Temple and Schur bounds for Mn₄ as a triangle with a dangling site

All 4 sites are Mn²⁺ (s = 5/2). H = Σ J Sᵢ·Sⱼ over 4 bonds (model values, cm⁻¹):
J = 6 on 3–4
J = 4 on 1–3, 2–3
J = 3 on 1–2
Bound E(S), the lowest energy of total spin S, and find the ground state's spin.

Bounds are rounded outwards (lower ones down, upper ones up), and the squared elements w and the terms of Schur's sum are rounded up. Errors and differences come from the printed numbers.

With S(…) summing spins, H is H₀ = 3 S₁·S₂ + 4 S(1,2,4)·S₃ plus V = 2 S₃·S₄. If S(1,2) and S(1,2,4) have spins a and b, H₀ has Kambe's levels ε = 1.5 a(a+1) − 2 b(b+1) + 2 S(S+1) − 43.75. Also 2 S₃·S₄ ≥ −2×(5/2)×(5/2 + 1) = −17.5.

By Weyl, a sector's nth level is at least its nth ε − 17.5; ρ is this bound for n = 2. Its first Kambe state has ⟨H⟩ = η ≥ E, where each bond of V adds J × projection factors × the dot product of the groups it joins. V's squared elements w to other states follow from 6j symbols, and only nonzero ones are listed. Temple gives E ≥ η − Σw/(ρ − η) if η < ρ. The Schur complement gives E ≥ L if L < ρ and Σ w/(ε − 17.5 − L) ≤ η − L.

S = 3, 24 multiplets: (a, b) = (3, 11/2) at ε = −73.25, (4, 11/2) at −61.25, (2, 9/2) at −60.25, (3, 9/2) at −51.25, …
  η = −73.25 + 2×(5/11)×(−65/4) = −3873/44, between −88.0228 and −88.0227, and ρ = −78.75.
  To (3, 9/2) at −51.25: w = 2²×270/121 < 8.926
  Temple: E ≥ −88.0228 − 8.926/9.2727 ≥ −88.986.
  Schur: L = −88.476 works, as 8.926/19.726 ≤ 0.4525 ≤ 0.4532.

S = 2, 21 multiplets: (a, b) = (2, 9/2) at ε = −72.25, (3, 9/2) at −63.25, (1, 7/2) at −60.25, (2, 7/2) at −54.25, …
  η = −72.25 + 2×(5/9)×(−55/4) = −3151/36, between −87.5278 and −87.5277, and ρ = −80.75.
  To (2, 7/2) at −54.25: w = 2²×125/81 < 6.173
  Temple: E ≥ −87.5278 − 6.173/6.7777 ≥ −88.439.
  Schur: L = −87.91 works, as 6.173/16.16 ≤ 0.382 ≤ 0.3822.

S = 4, 24 multiplets: (a, b) = (4, 13/2) at ε = −71.25, (3, 11/2) at −57.25, (5, 13/2) at −56.25, (4, 11/2) at −45.25, …
  η = −71.25 + 2×(5/13)×(−75/4) = −4455/52, between −85.6731 and −85.673, and ρ = −74.75.
  To (4, 11/2) at −45.25: w = 2²×1400/507 < 11.05
  Temple: E ≥ −85.6731 − 11.05/10.923 ≥ −86.685.
  Schur: L = −86.146 works, as 11.05/23.396 ≤ 0.4724 ≤ 0.4729.

Diagonalization certifies −88.35140 ≤ E(3) ≤ −88.35139. Errors from that upper end, relative to η − E ≈ −88.0227 + 88.35139 = 0.32869, with Schur and Ritz keeping the lowest Kambe states exactly:
  Weyl: ≥ −90.75 (730%)
  Temple: ≥ −88.986 (193%)
  1 to 3 states: ≥ −88.476 (38%), ≤ −88.0227 (100%)
  5 to 9 states: ≥ −88.3537 (0.70%), ≤ −88.3443 (2.2%)
  16 states: ≥ −88.35140 (<0.01%), ≤ −88.35139 (<0.01%)
Second-order perturbation theory, −88.0227 − 8.926/22 ≈ −88.428, is too low by 23% of η − E.

For other spins Weyl gives E(1) ≥ −85.75 from (1, 7/2), E(5) ≥ −83.75 from (5, 15/2), E(0) ≥ −78.75 from (0, 5/2), and no less for the rest. So S = 3 is lowest, by between −87.91 + 88.35139 = 0.44139 and −87.5277 + 88.3514 = 0.8237 cm⁻¹.